Three different atoms in a one-dimensional trap

Atoms A, B and C of masses 1, 4 and 1 move on a continuous line, each in a harmonic trap with ħ = ω = 1. Pairs repel by gδ(x − x′), with g(AB) = 0, g(AC) = 10 and g(BC) = 2. E is the third level of even parity of the internal motion, without the centre of mass's ½.

Bounds are rounded outwards (lower ones down, upper ones up). Gaps come from the printed numbers.

In mass-scaled coordinates this is a plane oscillator, where a pair of reduced mass μ makes a δ line of strength γ = g√μ: 10√(1/2) = 7.0711 for AC and 2√(4/5) = 1.7889 for BC. Each ordering fills a wedge of angle φ, with cos²φ = (4/5) × (1/2)/1² = 2/5 (50.768°) for BAC, cos²φ = (4/5) × (4/5)/4² = 1/25 (78.463°) for ABC and cos²φ = (1/2) × (4/5)/1² = 2/5 (50.768°) for ACB. Free levels are 1, 3, 3, 3, 5, 5, 5, 5, …, and hard cores on all three pairs give 1 + 180°/50.768° in ACB, so 3 ≤ E ≤ 4.546.

In the free states with (2, 0), (1, 1) and (0, 2) quanta along and across AB, √π V = 7.0711 × [[17/50, 0.0693, 9/25], [0.0693, 18/25, 0.2771], [9/25, 0.2771, 11/25]] + 1.7889 × [[0.4624, 0.1219, 0.0576], [0.1219, 0.1152, −0.2605], [0.0576, −0.2605, 0.9224]] ≈ [[3.231, 0.708, 2.649], [0.708, 5.297, 1.493], [2.649, 1.493, 4.761]], with eigenvalues 1.208, 4.276 and 7.805, so first order estimates 3 + 4.276/√π = 5.412, beyond even the hard-core value.

Weinstein weakens each line by letting it act on only n Hermite modes. With G their free resolvent, each negative eigenvalue of 1/γ + G(ε) is a level lifted above ε. Take ε = 3.23 and the mode exp(−x²/2), which leaves 2.73 for the motion across. On one line G = Γ(−1.115)/2Γ(−0.615) = −1.1237. Between lines √π G = Σⱼ C(2j, j) 4⁻ʲ cos²ʲφ/(2j + 1 − ε):
AC and BC: −1/2.23 − (1/5)/0.23 + (3/50)/1.77 + (1/50)/3.77 + (7/1000)/5.77 + …, so the whole series gives G = −0.7205.
On AC and BC, 1/γ + G = [[0.1414 − 1.1237, −0.7205], [−0.7205, 0.5590 − 1.1237]], with eigenvalues −1.52 and −0.023. Of four free levels under 3.23, two can stay, so E ≥ 3.23. At 3.28, [[−0.753, −0.627], [−0.627, −0.335]] lifts one of four, too few.

Rayleigh–Ritz with polynomials in each wedge's polar coordinates gives upper bounds. Gaps are relative to the shift from 3, about 0.919.
n | trial functions | lower | upper | gap | time
1 | hard cores | 3.23 | 4.55 | 144% | 40 ms
2 | 19 | 3.916 | 4.013 | 11% | 40 ms
4 | 61 | 3.91833 | 3.91913 | 0.087% | 50 ms
8 | 127 | 3.91882 | 3.91907 | 0.027% | 80 ms
16 | 271 | 3.918978 | 3.919059 | 0.0088% | 0.19 s
32 | 433 | 3.919030 | 3.919059 | 0.0032% | 0.37 s
So 3.919030 ≤ E ≤ 3.919059. Eight modes give 3.404 without AC (whose trial ⟨V⟩ is 0.200) and 3.777 without BC (whose trial ⟨V⟩ is 0.131).

The same methods enclose the other low levels of this symmetry.
level | free | bounds (lower at n = 8) | all cores hard
lowest | 1 | [2.15590, 2.15657] | 1 + 180°/78.463° ≈ 3.294 in ABC
second | 3 | [3.483793, 3.483819] | 1 + 180°/50.768° ≈ 4.546 in BAC
fourth | 3 | [4.1180, 4.1195] | 3 + 180°/78.463° ≈ 5.294 in ABC
fifth | 5 | [5.051195, 5.051196] | 1 + 360°/78.463° ≈ 5.588 in ABC
sixth | 5 | [5.442145, 5.442218] | 3 + 180°/50.768° ≈ 6.546 in BAC

Scaling all couplings:
g(AC), g(BC) | lower at n = 16 | upper
1, 0.2 | 3.2204422 | 3.2204460
5, 1 | 3.690010 | 3.690061
20, 4 | 4.14164 | 4.14182
100, 20 | 4.35717 | 4.35805